The mixture A₅B in a one-dimensional trap, with contact forces

Five bosons A of mass 1 and one particle B of mass 6 move in ℝ, each with p²/2m + ½mx² (ħ = ω = 1). A pair at distance r has V = 0.5δ(r) for AA and V = −2δ(r) for AB. E is the ground-state energy.

Bounds, including those on the pairs' levels, are rounded outwards (lower ones down, upper ones up). The gap and percentages come from the printed numbers.

The total mass is 5 + 6 = 11. Post's identity makes H − 1/2 a sum of pair terms ½wp² + ½kr² + V, with k = mm′/11 and w = (m + m′)²/(11mm′). For gδ(r) the lowest level is η√(wk), where 2Γ(¾ − η/2)/Γ(¼ − η/2) = −γ and γ = g/(w³k)^¼.
pair | number | k | w | √(wk) | γ | η | level ≥
AA | 10 | 1/11 | 4/11 | 0.1818 | 1.9445 | 1.0762 | 0.1956
AB | 5 | 6/11 | 49/66 | 0.636364 | −2.9097203 | −4.204358 | −2.6756
So E ≥ 0.5 + 10 × 0.1956 − 5 × 2.6756 = −10.9220.

The internal kinetic energy of A₅ can be reshared, since any normalized mix of pᵢ − P/N, pⱼ − P′/N′ and two species' relative momentum is conjugate to r, with P and P′ their total momenta. A share s from N bosons of total mass M gives like pairs w = 4s/M, and n unlike pairs √w = Σ√(s(N − 1)²/Mn) + √((M + M′)²/11MM′n). A gives 0.051 (was 5/11) to AA and 0.949 (was 6/11) to AB (10 ms to optimize).
pair | w, rounded down | √(wk) | γ | η | level ≥
AA | 0.051 × 4/5 ≥ 0.040800 | 0.06090 | 10.03 | 1.3923 | 0.0847
AB | [√(0.949 × 16/25) + √(11/150)]² ≥ 1.1027 | 0.77555 | −2.1627052 | −2.28846 | −1.7749
Now E ≥ 0.5 + 10 × 0.0847 − 5 × 1.7749 = −7.5275.

From above take exp(−½Σar²), with a = 0.033 for AA and 2.1 for AB. A pair has ⟨r²⟩ = (1/2)R and ⟨δ⟩ = 1/√(πR), where R is its resistance in a network of conductances a. Modes within A have stiffness 5 × 0.033 + 1 × 2.1 = 2.265. Energies are rounded up.
pair | R | (1/4)a(1/m + 1/m′) | (1/4)kR | ⟨V⟩ | all such pairs
AA | 2/2.265 ≈ 0.8830 | 0.0165 | 0.0201 | 0.3003 | 3.3690
AB | (4/5)/2.265 + 1/10.50 ≈ 0.4484 | 0.6125 | 0.0612 | −1.6850 | −5.0565
With the centre of mass, E ≤ −1.1875.

So −7.5275 ≤ E ≤ −1.1875. The gap 6.3400 is 56% of the trial state's Σ|⟨V⟩| = 11.4, and resharing closed 35% of Post's. Gaussians of the unrounded widths overshoot the reshared levels by totals of 2.4725 for AA and 3.8292 for AB, leaving 0.0383 for the trial state's extra kinetic energy and rounding. Attraction wins, as E is below the free 3. Without the trap this state has internal energy −2.194 or less, so some of the atoms bind by themselves.

Changing only AB gives:
V for AB | A's share to AB | Post | reshared | upper
2δ(r) | 0.61 | 6.215 | 6.225 | 8.669
−δ(r) | 0.81 | −0.604 | −0.119 | 2.265
−4δ(r) | 0.995 | −51.399 | −34.180 | −14.274